Effective mass along ∇x from the ground state's density, in a tetragonal lattice with space group P4₂/m

In the infinite continuum, H = −∇² + (∇²√ρ)/√ρ has ground state √ρ, where

ρ = 1 − 0.2 C₁ + 0.35 C₂ − 0.35 C₃
C₁ = cos x + cos y
C₂ = cos x cos z − cos y cos z
C₃ = sin x sin y cos z

The coordinates are the phases of the reciprocal basis vectors, in which ∇² = ∂x² + ∂y² + 1.5∂z². For small k along ∇x the lowest band is φ|k|². Bound φ = m/m*, which is also a mean-field condensate's superfluid fraction at this density.

Bounds are rounded outwards (lower ones down, upper ones up). Percentages come from the printed numbers.

For periodic u, the state √ρ exp(iκ(x + u)) has energy κ²J, where J = ⟨ρ|∇(x + u)|²⟩ is a mean over the cell. The best u is exact to order κ², so φ = min J. Subdividing the cell proves 0.29 ≤ ρ ≤ 1.71, so φ ≥ 0.29. By Cauchy–Schwarz, any conserved current also gives a lower bound. A uniform one gives φ ≥ 1/⟨1/ρ⟩ ≥ 0.86, and straight streamlines (Leggett) the mean of each line's harmonic mean, φ ≥ 0.92. At fixed x, ρ averages to 1 − 0.2 cos x, so the best u(x) gives the harmonic mean of that, φ ≤ 0.980.

Any u has a residual r = ∇·ρ∇(x + u), and correcting it would lower J by exactly ⟨r (−∇·ρ∇)⁻¹ r⟩. Replacing ρ there by its extremes puts the minimum between J − R/0.29 and J − R/1.71, where R = ⟨r (−∇²)⁻¹ r⟩. These 33 waves are needed, with −∇²f = tf:

wave | t | mean square
f₁ = sin x | 1 | 1/2
f₂ = sin x cos z | 2.5 | 1/4
f₃ = sin(x + y) cos z | 3.5 | 1/4
f₄ = sin(x − y) cos z | 3.5 | 1/4
f₅ = sin y | 1 | 1/2
f₆ = sin(x + y) | 2 | 1/2
f₇ = sin(x − y) | 2 | 1/2
f₈ = sin y cos z | 2.5 | 1/4
f₉ = sin 2x | 4 | 1/2
f₁₀ = sin 2y | 4 | 1/2
f₁₁ = sin(2x + y) | 5 | 1/2
f₁₂ = sin(2x − y) | 5 | 1/2
f₁₃ = sin(x + 2y) | 5 | 1/2
f₁₄ = sin(x − 2y) | 5 | 1/2
f₁₅ = sin 2x cos z | 5.5 | 1/4
f₁₆ = sin(2x + y) cos z | 6.5 | 1/4
f₁₇ = sin(2x − y) cos z | 6.5 | 1/4
f₁₈ = sin(x + 2y) cos z | 6.5 | 1/4
f₁₉ = sin(x − 2y) cos z | 6.5 | 1/4
f₂₀ = sin x cos 2z | 7 | 1/4
f₂₁ = sin y cos 2z | 7 | 1/4
f₂₂ = sin(2x + 2y) | 8 | 1/2
f₂₃ = sin(2x − 2y) | 8 | 1/2
f₂₄ = sin(x + y) cos 2z | 8 | 1/4
f₂₅ = sin(x − y) cos 2z | 8 | 1/4
f₂₆ = sin 2x cos 2z | 10 | 1/4
f₂₇ = sin 2y cos 2z | 10 | 1/4
f₂₈ = sin(2x + y) cos 2z | 11 | 1/4
f₂₉ = sin(2x − y) cos 2z | 11 | 1/4
f₃₀ = sin(x + 2y) cos 2z | 11 | 1/4
f₃₁ = sin(x − 2y) cos 2z | 11 | 1/4
f₃₂ = sin(2x + 2y) cos 2z | 14 | 1/4
f₃₃ = sin(2x − 2y) cos 2z | 14 | 1/4

∇x·∇C₁ = −f₁, ∇x·∇C₂ = −f₂ and ∇x·∇C₃ = 0.5 f₃ − 0.5 f₄. So u = 0 has r = 0.2 f₁ − 0.35 f₂ − 0.175 f₃ + 0.175 f₄ and R = 0.2²×(1/2)/1 + 0.35²×(1/4)/2.5 + 0.175²×(1/4)/3.5 + 0.175²×(1/4)/3.5 ≈ 0.03663, giving 0.873 ≤ φ ≤ 0.979, which gains nothing from below. Next vary u in f₁, f₂, f₃ and f₄.

−∇·(C₁∇f₁) = (1/2) f₆ + (1/2) f₇ + f₉
−∇·(C₂∇f₁) = −(1/2) f₃ − (1/2) f₄ + f₁₅
−∇·(C₃∇f₁) = −(1/2) f₁₆ + (1/2) f₁₇
−∇·(C₁∇f₂) = (5/4) f₃ + (5/4) f₄ + (7/4) f₁₅
−∇·(C₂∇f₂) = −(1/4) f₆ − (1/4) f₇ + (1/2) f₉ − f₂₄ − f₂₅ + (5/4) f₂₆
−∇·(C₃∇f₂) = −(1/4) f₁₁ + (1/4) f₁₂ + (3/4) f₂₁ − (5/8) f₂₈ + (5/8) f₂₉
−∇·(C₁∇f₃) = (5/4) f₂ + (5/4) f₈ + (9/4) f₁₆ + (9/4) f₁₈
−∇·(C₂∇f₃) = −(1/4) f₁ + (1/4) f₅ + (3/4) f₁₁ − (3/4) f₁₃ − f₂₀ + f₂₁ + (3/2) f₂₈ − (3/2) f₃₀
−∇·(C₃∇f₃) = (1/4) f₉ + (1/4) f₁₀ − (1/2) f₂₂ + (5/8) f₂₆ + (5/8) f₂₇ − (7/8) f₃₂
−∇·(C₁∇f₄) = (5/4) f₂ − (5/4) f₈ + (9/4) f₁₇ + (9/4) f₁₉
−∇·(C₂∇f₄) = −(1/4) f₁ − (1/4) f₅ + (3/4) f₁₂ − (3/4) f₁₄ − f₂₀ − f₂₁ + (3/2) f₂₉ − (3/2) f₃₁
−∇·(C₃∇f₄) = −(1/4) f₉ + (1/4) f₁₀ + (1/2) f₂₃ − (5/8) f₂₆ + (5/8) f₂₇ + (7/8) f₃₃

With coefficients c₁, c₂, c₃ and c₄, J = 1 − 0.2 c₁ + 0.175 c₂ + 0.0875 c₃ − 0.0875 c₄ + 0.5 c₁² − 0.0875 c₁c₃ − 0.0875 c₁c₄ + 0.625 c₂² − 0.125 c₂c₃ − 0.125 c₂c₄ + 0.875 c₃² + 0.875 c₄². Near its minimum, u = 0.2 f₁ − 0.14 f₂ − 0.05 f₃ + 0.05 f₄ has J ≈ 0.96338 and
r = 0.00875 f₅ + 0.00775 f₆ + 0.00775 f₇ − 0.025 f₈ + 0.05575 f₉ + 0.025375 f₁₁ − 0.025375 f₁₂ − 0.013125 f₁₃ + 0.013125 f₁₄ − 0.119 f₁₅ − 0.0575 f₁₆ + 0.0575 f₁₇ − 0.0225 f₁₈ + 0.0225 f₁₉ − 0.00175 f₂₁ + 0.00875 f₂₂ + 0.00875 f₂₃ − 0.049 f₂₄ − 0.049 f₂₅ + 0.039375 f₂₆ + 0.056875 f₂₈ − 0.056875 f₂₉ − 0.02625 f₃₀ + 0.02625 f₃₁ + 0.0153125 f₃₂ + 0.0153125 f₃₃.
Then R ≈ 0.002005 (its largest parts being 32% from f₁₅, 19% from f₉ and 6.3% from f₁₆), so 0.9564 ≤ φ ≤ 0.9623. The best u has the symmetry of ∇x·∇ρ, and all such waves up to a cutoff give:

symmetrized waves in u | J ≤ | φ ≥ | φ ≤ | width/(1 − φ) | time
8 with t ≤ 3.5 | 0.9633 | 0.9567 | 0.9622 | 14% | 1 ms
20 with t ≤ 6.5 | 0.9617 | 0.9598 | 0.9614 | 4.1% | 1 ms
46 with t ≤ 11.5 | 0.96114 | 0.96089 | 0.96110 | 0.54% | 2 ms
102 with t ≤ 21.5 | 0.961056 | 0.961016 | 0.961050 | 0.087% | 3 ms
234 with t ≤ 38.5 | 0.9610415 | 0.9610390 | 0.9610411 | 0.0054% | 5 ms
526 with t ≤ 66.5 | 0.96104049 | 0.96104039 | 0.96104047 | 0.00021% | 21 ms

So 1.04053890 ≤ m*/m ≤ 1.04053900. Second order in ρ − 1 gives 1 − 0.03663, which is provably too high, by about 6.0% of 1 − φ. Along ∇z, φ lies in [0.9532, 0.9533], so that direction is heavier.

Changing the modulation gives:

ρ | second order | certified φ
1 − 0.1 C₁ + 0.175 C₂ − 0.175 C₃ | 0.9908 | [0.9907, 0.9908]
1 + 0.35 C₂ − 0.35 C₃ | 0.9834 | [0.9825, 0.9826]
1 − 0.2 C₁ − 0.35 C₃ | 0.9756 | [0.9748, 0.9749]
1 − 0.2 C₁ + 0.35 C₂ | 0.9678 | [0.9661, 0.9662]